Sums of squares for a spin-½ chain of period two with YIY, XX, YY, ZX and Z terms

Each cell n ∈ ℤ has two spins ½, with Pauli matrices (Xₙ, Yₙ, Zₙ) and (X′ₙ, Y′ₙ, Z′ₙ), and

H = Σₙ [−Y′ₙY′ₙ₊₁ − 0.5 (X′ₙXₙ₊₁ + Zₙ) + 1.5 Y′ₙYₙ₊₁ + 0.5 ZₙX′ₙ].

Bound the ground-state energy per cell, e, by writing H as a constant plus squares.

Bounds are rounded outwards (lower ones down, upper ones up). Gaps come from the printed numbers, unless stated otherwise.

Term by term, e ≥ −4. Anticommuting terms do better: (1.5Y′₁Y₂ − 0.5Z₂)² = 2.5 and (−Y′₁Y′₂ − 0.5X′₁X₂ + 0.5Z₂X′₂)² = 1.5, so e ≥ −√2.5 − √1.5 ≥ −2.806.

A square A†A has a nonnegative mean, and a Pauli string's lies in [−1, 1]. Write ≃ for equality once summed over translates.
A = 9 − 3iY′₁X₂ + 9Y′₁Y₂ + Z₂X′₂ has A†A = 172 − 54Z₂ + 162Y′₁Y₂ + 18Z₂X′₂ + 6Y′₁Y₂X′₂ ≃ 172 − 54Z₁ + 18Z₁X′₁ + 162Y′₁Y₂ + 6Y′₁Y₂X′₂.
B = 11 − 5X′₁X₂ + 3Z₂X′₂ − 9Y′₁Y′₂ has B†B = 236 − 110X′₁X₂ + 66Z₂X′₂ − 198Y′₁Y′₂ ≃ 236 + 66Z₁X′₁ − 110X′₁X₂ − 198Y′₁Y′₂.
C = 6 + iY′₁X₂ − 3iY₂Z′₂ + 2Z₂X′₂ − 6Y′₁Y′₂ has C†C = 86 + 24Z₂X′₂ − 72Y′₁Y′₂ − 40Y′₁Y₂X′₂ ≃ 86 + 24Z₁X′₁ − 72Y′₁Y′₂ − 40Y′₁Y₂X′₂.
The summand of H is then ≃ 0.00926 A†A + 0.00455 B†B + 0.0014 C†C − 2.78692 + 0.00004 Z₁ − 0.00058 Z₁X′₁ + 0.0005 X′₁X₂ − 0.00012 Y′₁Y₂ + 0.0017 Y′₁Y′₂ + 0.00044 Y′₁Y₂X′₂, so e ≥ −2.7903, after subtracting the sizes of the leftover strings.

Matrix-product states of bond dimension χ give e ≤ −2.585 (χ = 2), −2.667 (χ = 4) and −2.668 (χ = 8 to 32). From its unrounded means, the best has ⟨A†A⟩ = 1.3, ⟨B†B⟩ = 18 and ⟨C†C⟩ = 16. With their weights these contribute 0.012 + 0.082 + 0.022 = 0.116 to its excess of about 0.122 over −2.7903, and the leftover strings the rest. The best product state found has −2.5851, which puts the correlation energy at about 0.0829. Gaps to −2.668 below are fractions of that.

A semidefinite program finds the best squares built from all strings, of limited length, in a window of sites (ordered 1, 1′, 2, …), with leftover terms of H bounded by their size:

most factors | most sites spanned | window | strings | e ≥ | gap | time
1 | 1 | 4 | 13 | −3.50001 | 10× | 0.01 s
1 | 1 | 12 | 37 | −3.50001 | 10× | 0.02 s
2 | 2 | 4 | 40 | −2.732 | 77% | 0.02 s
2 | 2 | 10 | 112 | −2.690 | 27% | 0.5 s
2 | 3 | 6 | 100 | −2.686 | 22% | 0.3 s
3 | 3 | 4 | 112 | −2.729 | 74% | 0.1 s
3 | 3 | 6 | 208 | −2.681 | 16% | 3 s
2 | 3 | 10 | 184 | −2.680 | 14% | 5 s

So −2.680 ≤ e ≤ −2.668. The lower bound comes from the row (2, 3, 10), by a separate certificate that is not printed. The row (2, 3, 6) falls from −2.686 to −2.688 when the squares may not use Y′ₙ anywhere, −2.688 without YₙY′ₙ, −2.687 without Y′ₙYₙ₊₁, −2.687 without Y′ₙY′ₙ₊₁, −2.687 without YₙYₙ₊₁ and −2.687 without Yₙ. Dropping the identity or Y′ₙXₙ₊₁ alone widens its unrounded gap by under 6%. Other strings, which it uses no more than these, were not tested.

uncertified mean | best row's optimum | trial state
Y′ₙY′ₙ₊₁ | 0.912 | 0.927
X′ₙXₙ₊₁ | 0.299 | 0.248
Y′ₙYₙ₊₁ | −0.943 | −0.939
ZₙX′ₙ | −0.117 | −0.108
Zₙ | 0.289 | 0.311
Y′ₙYₙ₊₁X′ₙ₊₁ | 0.007 | 0.017